Handy–Bessis bounds for the well x⁶ + x³ + 2x² + 0.25x

A particle on the whole line has H = p² + V, with V = x⁶ + x³ + 2x² + 0.25x and ħ = 2m = 1. Bound the lowest level, E₀.

Bounds, including derived ones, are rounded outwards (lower ones down, upper ones up). Widths come from the printed numbers.

The lowest state has no node, so μₜ = ∫xᵗψ dx are the moments of a positive measure. For a test function h, (H − E)h = R with
  R = −h″ + (x⁶ + x³ + 2x² + 0.25x − E)h.
At E = E₀, ∫Rψ dx = 0. Taking h = xᵗ gives
  μₜ₊₆ + μₜ₊₃ + 2μₜ₊₂ + 0.25μₜ₊₁ − Eμₜ − t(t − 1)μₜ₋₂ = 0
With μ₀ = 1, in terms of E, μ₁, μ₂, μ₃, μ₄ and μ₅,
  μ₆ = E − 0.25μ₁ − 2μ₂ − μ₃
  μ₇ = Eμ₁ − 0.25μ₂ − 2μ₃ − μ₄
  μ₈ = 2 + Eμ₂ − 0.25μ₃ − 2μ₄ − μ₅
  μ₉ = −E + 6.25μ₁ + 2μ₂ + μ₃ + Eμ₃ − 0.25μ₄ − 2μ₅

Their Hankel matrix must be positive. For instance,
  μ₄μ₆ − μ₅² = Eμ₄ − 0.25μ₁μ₄ − 2μ₂μ₄ − μ₃μ₄ − μ₅² ≥ 0
Where that fails, some h has R > 0, which the integral above forbids at E₀. At E = 1.3,
  h = x⁴ + 0.4x³ − 5x² − x + 7.6
  h″ = 12x² + 2.4x − 10
  R = x¹⁰ + 0.4x⁹ − 5x⁸ + 10x⁶ − 3.95x⁵ − 12.2x⁴ + 3.83x³ + 9.45x² + 0.8x + 0.12
R is positive, with minimum 0.10 at x ≈ −0.0437. As h > 0 too, the local energy E + R/h exceeds E, and E₀ > 1.3 (Barta).
At E = 1.74,
  h = x⁶ + 0.8x⁵ − 10x⁴ − 5.2x³ + 35.2x² + 9x − 42.4
  h″ = 30x⁴ + 16x³ − 120x² − 31.2x + 70.4
  R = x¹² + 0.8x¹¹ − 10x¹⁰ − 4.2x⁹ + 38x⁸ + 0.85x⁷ − 69.14x⁶ + 20.908x⁵ + 65.5x⁴ − 22.552x³ − 23.798x² + 4.94x + 3.376
R is positive, with minimum 0.17 at x ≈ −0.445. Here h changes sign at x ≈ −1.86 and 1.54. Kept only where h < 0, so that hR < 0, the test function is a trial state of energy below E, so E₀ < 1.74.
The table has the best bounds found as more moments are used, each with an exactly checked h. Diagonalization guides the search for E. The interval's width is relative to the first excitation energy, E₁ − E₀ ≈ 3.94.

moments up to | matrix size | E₀ | width | seconds
x⁶ | 4 | ≥ −0.1 | — | 0.02
x⁸ | 5 | ≥ −0.1 | — | 0.02
x¹⁰ | 6 | ≥ 1.38 | — | 0.03
x¹² | 7 | [1.38, 1.71] | 0.084 | 0.04
x¹⁴ | 8 | [1.57, 1.71] | 0.036 | 0.05
x¹⁶ | 9 | [1.597, 1.671] | 0.019 | 0.06
x²⁰ | 11 | [1.629, 1.6430] | 0.0036 | 0.09
x²⁴ | 13 | [1.64020, 1.6411] | 2.3×10⁻⁴ | 0.1
x²⁸ | 15 | [1.64042, 1.64059] | 4.3×10⁻⁵ | 0.2
x³² | 17 | [1.640499, 1.640525] | 6.6×10⁻⁶ | 0.3
x⁴⁰ | 21 | [1.64051797, 1.64051835] | 9.6×10⁻⁸ | 0.5

Any positive factor may multiply both the measure and the test function, which changes the recursion. With moments up to x¹², and factors scaled to the diagonalized state's size:

factor | E₀ | width
exp(−0.4x²) | [1.55, 1.79] | 0.061
exp(−x²) | [1.52, 1.686] | 0.042
exp(−2x²) | [1.593, 1.87] | 0.070
exp(−0.3x⁴) | ≤ 3.3 | —
exp(−0.7x⁴) | ≤ 2.14 | —
exp(−2x⁴) | ≤ 2.6 | —

With the factor exp(−x²),
  R = −h″ + 4xh′ + (x⁶ + x³ − 2x² + 0.25x + 2 − E)h
  μₜ₊₆ + μₜ₊₃ − 2μₜ₊₂ + 0.25μₜ₊₁ + [2(2t + 1) − E]μₜ − t(t − 1)μₜ₋₂ = 0
At E = 1.61,
  h = x⁸ + 0.6x⁷ − 4x⁶ + x⁵ − x⁴ − 5.5x³ + 10x² − 10.3x + 54
  h′ = 8x⁷ + 4.2x⁶ − 24x⁵ + 5x⁴ − 4x³ − 16.5x² + 20x − 10.3
  h″ = 56x⁶ + 25.2x⁵ − 120x⁴ + 20x³ − 12x² − 33x + 20
  R = x¹⁴ + 0.6x¹³ − 4x¹² + 2x¹¹ − 2.4x¹⁰ − 10.45x⁹ + 51.54x⁸ + 2.734x⁷ − 102.81x⁶ + 15.94x⁵ + 71.935x⁴ − 11.045x³ − 14.675x² + 1.283x + 1.06
R is positive, with minimum 0.099 at x ≈ −0.335. Also h > 0, so E₀ > 1.61.
At E = 1.7,
  h = x⁶ − x⁵ + 2x⁴ + 3x³ − 4.5x² + 5.3x − 28
  h′ = 6x⁵ − 5x⁴ + 8x³ + 9x² − 9x + 5.3
  h″ = 30x⁴ − 20x³ + 24x² + 18x − 9
  R = x¹² − x¹¹ + 2x¹⁰ + 4x⁹ − 7.5x⁸ + 9.55x⁷ − 4.95x⁶ − 30.3x⁵ + 17.65x⁴ + 17.175x³ − 4.025x² − 2.21x + 0.6
R is positive, with minimum 0.097 at x ≈ 0.273. Here h changes sign at x ≈ −1.77 and 1.59, so E₀ < 1.7.

moments up to | E₀ with this factor | width | seconds
x⁶ | ≥ −0.3 | — | 0.02
x⁸ | [1.33, 2.5] | 0.30 | 0.03
x¹⁰ | [1.45, 1.81] | 0.091 | 0.03
x¹² | [1.52, 1.686] | 0.042 | 0.04
x¹⁴ | [1.619, 1.681] | 0.016 | 0.04
x¹⁶ | [1.635, 1.655] | 0.0051 | 0.06
x²⁰ | [1.6390, 1.6412] | 5.6×10⁻⁴ | 0.1
x²⁴ | [1.64043, 1.64067] | 6.1×10⁻⁵ | 0.1
x²⁸ | [1.640504, 1.640535] | 7.9×10⁻⁶ | 0.2
x³² | [1.6405157, 1.6405194] | 9.4×10⁻⁷ | 0.3
x⁴⁰ | [1.64051818, 1.64051823] | 1.3×10⁻⁸ | 0.4

Perturbation theory about the oscillator 4x², whose lowest state is exp(−x²), multiplies that state by 1 + h₁ + h₂ + …, with
  h₁ = (−72x + 51x² − 32x³ − 30x⁴ − 16x⁶)/384
  h₂ = (287280x + 879165x² + 105840x³ + 576135x⁴ + 262752x⁵ + 137060x⁶ + 193920x⁷ + 70140x⁸ + 35840x⁹ + 49728x¹⁰ + 8960x¹²)/10321920
Its partial sums, of the terms as rounded, compare with the best bounds on E₀ as follows.

order | energy term | sum | (sum − nearer bound)/(E₁ − E₀)
0 and 1 | 111/64 ≈ 1.7344 | 1.7344 | 0.024
2 | −2791/16384 ≈ −0.1703 | 1.5641 | −0.019
3 | ≈ 0.3829 | 1.9470 | 0.078
4 | ≈ −2.1810 | −0.2340 | −0.48
5 | ≈ 19.3839 | 19.1499 | 4.4
6 | ≈ −251.1043 | −231.9544 | −59

Let E* be the lowest level for V = x⁶ + 0.5x³ + 2x² + 0.25x. With test functions exp(−x²) h,
  R = −h″ + 4xh′ + (x⁶ + 0.5x³ − 2x² + 0.25x + 2 − E)h
  μₜ₊₆ + 0.5μₜ₊₃ − 2μₜ₊₂ + 0.25μₜ₊₁ + [2(2t + 1) − E]μₜ − t(t − 1)μₜ₋₂ = 0
  μ₆ = −2 + E − 0.25μ₁ + 2μ₂ − 0.5μ₃
  μ₇ = −6μ₁ + Eμ₁ − 0.25μ₂ + 2μ₃ − 0.5μ₄
  μ₈ = 2 − 10μ₂ + Eμ₂ − 0.25μ₃ + 2μ₄ − 0.5μ₅
At E = 1.4,
  h = x⁴ + 100x² − 30x + 360
  h′ = 4x³ + 200x − 30
  h″ = 12x² + 200
  R = x¹⁰ + 100x⁸ − 29.5x⁷ + 358x⁶ + 50.25x⁵ − 198.4x⁴ + 265x³ + 120.5x² − 48x + 16
R is positive, with minimum 11 at x ≈ −0.739. Also h > 0, so E* > 1.4.
At E = 1.83,
  h = x⁴ − x² + 0.7x − 7
  h′ = 4x³ − 2x + 0.7
  h″ = 12x² − 2
  R = x¹⁰ − x⁸ + 1.2x⁷ − 9x⁶ − 0.25x⁵ + 18.52x⁴ − 5.15x³ − 5.995x² + 1.169x + 0.81
R is positive, with minimum 0.14 at x ≈ −0.375. Here h changes sign at x ≈ −1.85 and 1.72, so E* < 1.83.
Moments up to x⁴⁰ put E* in [1.67513402, 1.67513406], and E* − E₀ in [0.03461579, 0.03461588].